Ground-state phase diagram of the Ising model on the ABC-stacked triangular lattice

The infinite ABC-stacked triangular lattice consists of the integer points (x, y, z) with x − y ≡ z mod 3, with metric R² = x² + xy + y² + 4z². Each site has a spin σ = ±1, and H = Σ J σᵢσⱼ + Σ Y σᵢσⱼσₖσₗ, counting each pair once, with couplings labelled by symmetry class. Y acts on every image of the tetrahedron (2,−1,0), (0,0,0), (1,1,0), (1,0,1) (2 per site).

class | R² | example | pairs per site
1 | 3 | (0,0,0) to (1,1,0) | 3
2 | 5 | (0,0,0) to (1,0,1) | 3
4 | 9 | (0,0,0) to (3,0,0) | 3

Bound the ground-state energy per site, E₀, for all real J₁, J₂, J₄ and Y.

With spatial averages C = ⟨σᵢσⱼ⟩ and U = ⟨σᵢσⱼσₖσₗ⟩, the energy per site is E = 3J₁C₁ + 3J₂C₂ + 3J₄C₄ + 2YU. An inequality that holds in every state of a small cluster can be averaged over all the cluster's symmetry images. That makes it a linear constraint on these moments in any configuration, periodic or not. Below, a, b, c, … are the values on a cluster's sites, in order, and brackets give the classes of their pairs.

On the triangle a (0,0,0), b (3,0,0), c (1,1,0) [ac, bc in class 1; ab in 4], ⟨(a+b−c)²⟩ = 3 − 4C₁ + 2C₄ ≥ 1, as the sum is odd, so L₁ = 1 − 2C₁ + C₄ ≥ 0.
On the equilateral triangle a (0,0,0), b (3,0,0), c (0,3,0) [all pairs in class 4], (a+b+c)² ≥ 1 gives L₂ = 1 + 3C₄ ≥ 0.
On the tetrahedron a (2,−1,0), b (0,0,0), c (1,1,0), d (1,0,1), add these lines, whose means follow the arrows:
  −(ab + ac + bc) → −3C₁
  −(ad + bd + cd) → −3C₂
  3abcd → 3U
Over 2⁴ states the least sum is −3, so L₃ = 1 − C₁ − C₂ + U ≥ 0.
On the sites of L₃, add:
  −(ab + ac + bc) → −3C₁
  ad + bd + cd → 3C₂
  −3abcd → −3U
Over 2⁴ states the least sum is −3, so L₄ = 1 − C₁ + C₂ − U ≥ 0.
On the tetrahedron a (2,−1,0), b (0,0,0), c (1,1,0), d (1,0,1) [ab, ac, bc in 1; ad, bd, cd in 2; abcd in U], ⟨(1−a)(1−b)(1−c)(1+d) + (1+a)(1+b)(1+c)(1−d)⟩ = 2 + 6C₁ − 6C₂ − 2U, so L₅ = 1 + 3C₁ − 3C₂ − U ≥ 0.
On the sites of L₅, ⟨(1−a)(1−b)(1−c)(1−d) + (1+a)(1+b)(1+c)(1+d)⟩ = 2 + 6C₁ + 6C₂ + 2U, so L₆ = 1 + 3C₁ + 3C₂ + U ≥ 0.
On a (2,−1,0), b (0,0,0), c (1,1,0), d (−1,2,0), e (0,3,0), f (1,0,1), g (0,2,1), add:
  2fg → 2C₁
  −(af + bf + cf + cg + dg + eg) → −6C₂
  −2(ad + be) → −4C₄
  abcf + cdeg → 2U
Over 2⁷ states the least sum is −6, so L₇ = 3 + C₁ − 3C₂ − 2C₄ + U ≥ 0.
On the sites of L₇, add:
  2fg → 2C₁
  af + bf + cf + cg + dg + eg → 6C₂
  −2(ad + be) → −4C₄
  −(abcf + cdeg) → −2U
Over 2⁷ states the least sum is −6, so L₈ = 3 + C₁ + 3C₂ − 2C₄ − U ≥ 0.
On a (2,−1,0), b (0,0,0), c (3,0,0), d (1,1,0), e (−1,2,0), f (2,2,0), g (0,3,0), k (1,0,1), l (2,1,1), m (0,2,1), add:
  3(kl + km + lm) − 2(ac + be + fg) → 3C₁
  −3(dk + dl + dm) → −9C₂
  −4(ae + af + bc + bg + cg + ef) → −24C₄
  6(abdk + cdfl + degm) + 3dklm → 21U
Over 2¹⁰ states the least sum is −33, so L₉ = 11 + C₁ − 3C₂ − 8C₄ + 7U ≥ 0.
On the sites of L₉, add:
  3(kl + km + lm) − 2(ac + be + fg) → 3C₁
  3(dk + dl + dm) → 9C₂
  −4(ae + af + bc + bg + cg + ef) → −24C₄
  −3dklm − 6(abdk + cdfl + degm) → −21U
Over 2¹⁰ states the least sum is −33, so L₁₀ = 11 + C₁ + 3C₂ − 8C₄ − 7U ≥ 0.

These, with the obvious 1 − C₄ ≥ 0, enclose a polytope with 14 vertices. As E is linear, its least value at a vertex bounds E₀ from below.

vertex | k with Lₖ = 0 | C₁ | C₂ | C₄ | U | E
I | 1, 3, 4, 5, 7, 10 | 1 | 1 | 1 | 1 | 3J₁ + 3J₂ + 3J₄ + 2Y
II | 1, 3, 4, 6, 8, 9 | 1 | −1 | 1 | −1 | 3J₁ − 3J₂ + 3J₄ − 2Y
III | 2, 3, 5, 6 | −1/3 | 1/3 | −1/3 | −1 | J₂ − J₁ − J₄ − 2Y
IV | 2, 4, 5, 6 | −1/3 | −1/3 | −1/3 | 1 | 2Y − J₁ − J₂ − J₄
V | 5, 6, 7, 9 | −1/3 | 1/9 | 1 | −1/3 | (J₂ + 9J₄ − 3J₁ − 2Y)/3
VI | 1, 2, 3, 5 | 1/3 | 2/3 | −1/3 | 0 | J₁ + 2J₂ − J₄
VII | 1, 2, 4, 5 | 1/3 | 1/3 | −1/3 | 1 | J₁ + J₂ − J₄ + 2Y
VIII | 1, 2, 3, 6 | 1/3 | −1/3 | −1/3 | −1 | J₁ − J₂ − J₄ − 2Y
IX | 1, 2, 4, 6 | 1/3 | −2/3 | −1/3 | 0 | J₁ − 2J₂ − J₄
X | 3, 5, 6, 7, 9 | −1/3 | 1/3 | 1/3 | −1 | J₂ + J₄ − J₁ − 2Y
XI | 4, 5, 6, 8, 10 | −1/3 | −1/3 | 1/3 | 1 | J₄ + 2Y − J₁ − J₂
XII | 3, 7, 9 | 1/3 | 1/3 | 1 | −1/3 | (3J₁ + 3J₂ + 9J₄ − 2Y)/3
XIII | 4, 8, 10 | 1/3 | −1/3 | 1 | 1/3 | (3J₁ − 3J₂ + 9J₄ + 2Y)/3
XIV | 5, 6, 8, 10 | −1/3 | −1/9 | 1 | 1/3 | (9J₄ + 2Y − 3J₁ − J₂)/3

Periodic structures realize these:
I: σ = +1 everywhere.
II: σ = −1 only where z ≡ 0 mod 2 (2-site cell).
III: σ = −1 only where x + z ≡ 0 mod 2 (2-site cell).
IV: σ = −1 only where y ≡ 0 mod 2 (2-site cell).
V: σ = −1 only where y ≡ 0 mod 3 (3-site cell).
VI: σ = −1 only where x + 2y − z ≡ 0, 1 mod 4 (4-site cell).
VII: σ = −1 only where 2x + y + 2z ≡ 0, 1 mod 4 (4-site cell).
VIII: σ = −1 only where x − y ≡ 0, 1 mod 4 (4-site cell).
IX: σ = −1 only where x + 2y + z ≡ 0, 1 mod 4 (4-site cell).
X: σ = −1 only where y ≡ 0, 1 mod 4 (4-site cell).
XI: σ = −1 only where y + 2z ≡ 0, 1 mod 4 (4-site cell).
XII: σ = +1 only where 2x + z ≡ 0 mod 6 (6-site cell).
XIII: σ = −1 only where 2x + z ≡ 0, 2 mod 6 (6-site cell).
XIV: σ = −1 only where 2x + z ≡ 0, 1, 3 mod 6 (6-site cell).

As all 14 are realized, the bound is always exact. A realized vertex is a ground state wherever no adjacent vertex (in brackets) is lower, for example:
XII: 3J₁ + 3J₂ + 4Y ≥ 0 (I), 3J₁ ≥ 6J₂ + 2Y (II), 3J₁ + J₂ ≤ 0 (V), 3J₁ + 3J₄ + 2Y ≤ 0 (X).
XIII: 3J₁ + 6J₂ + 2Y ≥ 0 (I), 3J₁ ≥ 3J₂ + 4Y (II), 2Y ≥ 3J₁ + 3J₄ (XI), J₂ ≥ 3J₁ (XIV).
XIV: 6J₁ + 5J₂ + 2Y ≥ 0 (I), 3J₁ ≥ 2J₂ + 2Y (II), J₂ ≥ 2Y (V), 2Y ≥ J₂ + 3J₄ (XI), 3J₁ ≥ J₂ (XIII).

The last table starts from the box in which each moment has its own range, and admits the Lₖ by cluster size. It counts the region's vertices and those that a structure realizes. The searches whose results were kept took 0.4 s, with candidate clusters and inequalities already listed.

inequalities | vertices | realized | relative volume
none | 16 | 2 | 13.1
up to 3 sites | 16 | 2 | 7.30
up to 4 sites | 10 | 8 | 1.05
up to 7 sites | 14 | 12 | 1.03
up to 10 sites | 14 | 14 | 1.00